A particle in a convex heptagon

The vertices are A(4, 0), B(6, 0), C(7, 4), D(5, 6), E(1, 6), F(0, 2) and G(0, 1). Bound the lowest eigenvalue λ of the continuum −∇² with hard walls.

Bounds are rounded outwards (lower ones down, upper ones up), and mean energies are rounded up. Gaps and errors come from the printed bounds.

Each side has a linear function d that vanishes on it, and a point's distance from it is d/|∇d|.

side | function | length | value at (4, 3) | length/distance
AB | d₁ = y | 2 | 3 | 2/3
BC | d₂ = y + 24 − 4x | √17 | 11 | 17/11
CD | d₃ = 11 − x − y | 2√2 | 4 | 1
DE | d₄ = 6 − y | 4 | 3 | 4/3
EF | d₅ = 4x + 2 − y | √17 | 15 | 17/15
FG | d₆ = x | 1 | 4 | 1/4
GA | d₇ = x + 4y − 4 | √17 | 12 | 17/12

The area is S = 34, the perimeter P = 22.198, and the last column adds up to Q = 7.3455. As d₂ + 17d₄ + 4d₇ = 110, the inradius is R ≤ 110/(√17 + 17 + 4√17) ≤ 2.925. With j = 2.4048255… the first zero of J₀, the classical inequalities for convex regions give:

name | inequality | bound
Hersch | λ ≥ (π/2R)² | 0.2883
Makai | λ ≥ (πP/4S)² | 0.2629
Faber–Krahn | λ ≥ πj²/S | 0.5343
Pólya–Szegő | λ ≤ j²Q/2S | 0.6248
Pólya | λ ≤ (πP/2S)² | 1.052

Next, |∇ψ|² = (1/10)(∂xψ + 3∂yψ)² + (1/10)(3∂xψ − ∂yψ)². The longest chords in these directions are (25/13)×(1, 3) (between D and (40/13, 3/13)) and 2×(3, −1) (between F and B). On a chord t×v, the squared derivative along v costs at least π²/t², so λ ≥ π²(169/6250 + 1/40) ≥ 0.5136.

Barta's bound is the infimum of −∇²φ/φ for a positive φ. With φ = d₁^0.1 d₂^0.9 d₃^0.2 d₄^0.8 d₅^0.8 d₆^0.2 d₇^0.9 that ratio is

0.09/d₁² + 1.53/d₂² + 0.32/d₃² + 0.16/d₄² + 2.72/d₅² + 0.16/d₆² + 1.53/d₇² − 0.18/(d₁d₂) + 0.04/(d₁d₃) + 0.16/(d₁d₄) + 0.16/(d₁d₅) − 0.72/(d₁d₇) − 1.08/(d₂d₃) + 1.44/(d₂d₄) + 24.48/(d₂d₅) + 1.44/(d₂d₆) − 0.32/(d₃d₄) + 0.96/(d₃d₅) + 0.08/(d₃d₆) + 1.8/(d₃d₇) − 1.28/(d₄d₅) + 5.76/(d₄d₇) − 1.28/(d₅d₆) − 0.36/(d₆d₇).

Exact Bernstein coefficients on 16 triangles show it to be at least 0.415. At (3.3, 3.1), where d = (3.1, 13.9, 4.6, 2.9, 12.1, 3.3, 11.7), it is 0.4164. This bound is below Faber–Krahn's.

Crouzeix–Raviart elements prove λ₂ ≥ 1.32, so Temple's bound is mean − variance/(1.32 − mean). The trial states are d₁d₂d₃d₄d₅d₆d₇ times a polynomial. The mean energy and variance below belong to the polynomial that is best for Temple, and Rayleigh's upper bound has its own.

degree | terms | mean | variance | Temple | Rayleigh | gap/Rayleigh | time
0 | 1 | 0.6188 | 0.1885 | 0.3499 | 0.6188 | 43% | 10 ms
1 | 3 | 0.6396 | 0.1893 | 0.3613 | 0.6045 | 40% | 10 ms
2 | 6 | 0.6234 | 0.1768 | 0.3695 | 0.5780 | 36% | 10 ms
4 | 15 | 0.6335 | 0.14583 | 0.4210 | 0.5674 | 26% | 20 ms
6 | 28 | 0.6297 | 0.1203 | 0.4554 | 0.5641 | 19% | 40 ms
8 | 45 | 0.6280 | 0.1055 | 0.4755 | 0.5629 | 16% | 60 ms

Lehmann–Goerisch with 891 quintic finite-element functions gives 0.5616446 ≤ λ ≤ 0.5616451. Measured from the latter, Temple's error at degree 8 is about 69 times Rayleigh's. At F, with 166.0°, ψ grows as r^1.08, but these polynomials as r².